The transverse-field Ising model on a centred wheel with 6 spokes, at Γ = 1

With Pauli matrices on 7 sites, H = C − Γ Σ Xᵢ and C = Σ J ZᵢZⱼ over 12 bonds:
J = 2 on 1–2, 1–6, 1–7, 2–3, 3–4, 3–7, 4–5, 5–6, 5–7
J = 1 on 2–7, 4–7, 6–7
Bound the lowest energy E₀.

Bounds are rounded outwards (lower ones down, upper ones up), and the values g(b) are rounded down before they are summed. Errors come from the printed bounds.

C is least, −15, in 2 configurations, such as {1,3,5} down, which frustrates 2–7, 4–7, 6–7. So −15 − 7×1 = −22 ≤ E₀ ≤ −15. Give each site half of its bonds' energy, of size at most ½Σ|J|. Xᵢ anticommutes with that, so E₀ ≥ −3×√(1² + 2.5²) − 3×√(1² + 3²) − √(1² + 4.5²) ≥ −22.175. That ignores frustration. Sharing out only 0.35C, and bounding the rest by C's minimum, E₀ ≥ −0.65×15 − 3×√(1² + 0.875²) − 3×√(1² + 1.05²) − √(1² + 1.575²) ≥ −19.952.

No off-diagonal element is positive, so E₀ ≥ min Hψ/ψ over configurations, for any ψ > 0 (Barta). Take ψ = r^(C/2) with r = 0.763. If flipping site i raises C by 2bᵢ, then Hψ/ψ = Σ g(bᵢ) with g(b) = −b/2 − 0.763ᵇ, which is at least −4.588 at b = 9, −3.651 at 7, −3.198 at 6, −2.759 at 5, −1.945 at 3, −1.583 at 2, −1.263 at 1, −0.811 at −1, −0.718 at −2, −0.752 at −3, −1.368 at −5, −2.069 at −6, −3.143 at −7, −6.91 at −9. The worst configuration at each value of C:
C | configurations | down spins of the worst | Hψ/ψ
−15 | 2 | {1,3,5} | 3g(6) + 4g(3) ≥ −17.374
−9 | 8 | {2,4,6} | 3g(5) + 3g(2) + g(−3) ≥ −13.778
−7 | 6 | {1,2,4,5} | 2g(3) + 3g(2) + 2g(1) ≥ −11.165
−5 | 18 | {1,3,4} | g(6) + g(3) + g(2) + 2g(1) + g(−1) + g(−2) ≥ −10.781
−3 | 24 | {1,3} | 2g(6) + g(3) + 3g(−1) + g(−6) ≥ −12.843
−1 | 12 | {1,4} | g(6) + g(5) + 2g(−1) + 2g(−2) + g(−3) ≥ −9.767
1 | 18 | {2,4} | 2g(5) + g(2) + 2g(−2) + 2g(−5) ≥ −11.273
3 | 8 | {1…6} | g(9) + 3g(−2) + 3g(−3) ≥ −8.998
5 | 6 | {2,3,4} | 2g(1) + g(−1) + 3g(−2) + g(−5) ≥ −6.859
7 | 12 | {1,2} | g(2) + g(1) + g(−1) + g(−2) + g(−3) + g(−5) + g(−6) ≥ −8.564
9 | 6 | {1} | g(6) + 2g(−1) + 2g(−5) + 2g(−6) ≥ −11.694
11 | 6 | {2} | g(5) + 2g(−2) + 2g(−5) + g(−6) + g(−7) ≥ −12.143
21 | 2 | {} | 3g(−5) + 3g(−6) + g(−9) ≥ −17.221
So Barta's bound is E₀ ≥ −17.374.

The eigenvector certifies −15.91796 ≤ E₀ ≤ −15.91795. It has mean X ≈ 0.26, and weight ≈ 0.88 on the 2 minima of C. Optimized Barta and Rayleigh bounds, with sizes counted after symmetry, and errors from that upper end relative to the 0.91795 that it gains below −15:
  log ψ ∝ C (1 parameter): −17.364 (158%) and −15.630 (31%)
  a weight per bond (3 parameters): −16.364 (49%) and −15.752 (18%)
  + ZᵢZⱼ at distance 2 (6 parameters): −15.985 (7.3%) and −15.879 (4.2%)
  + any function of each bᵢ (15 parameters): −15.9242 (0.68%) and −15.9157 (0.25%)
Minimizing ⟨H⟩ subject only to ⟨O†O⟩ ≥ 0 needs no enumeration. It gives −16.140 (24%; 21 moments) with O spanned by 1 and single Paulis, −16.140 (24%; 38 moments) with bond ZZ too and −15.9241 (0.67%; 177 moments) with all bond strings.

The two simple lower bounds at other fields, each retuned, with wC shared out among the sites and the rest bounded by C's minimum:
Γ | w | anticommutation ≥ | r | Barta ≥ | E₀ ≤
0.25 | 0.1 | −16.25 | 0.63 | −15.30 | −15.05
3 | 1 | −29.86 | 0.8738 | −27.02 | −23.97
10 | 1 | −73.22 | 0.9537 | −72.28 | −70.90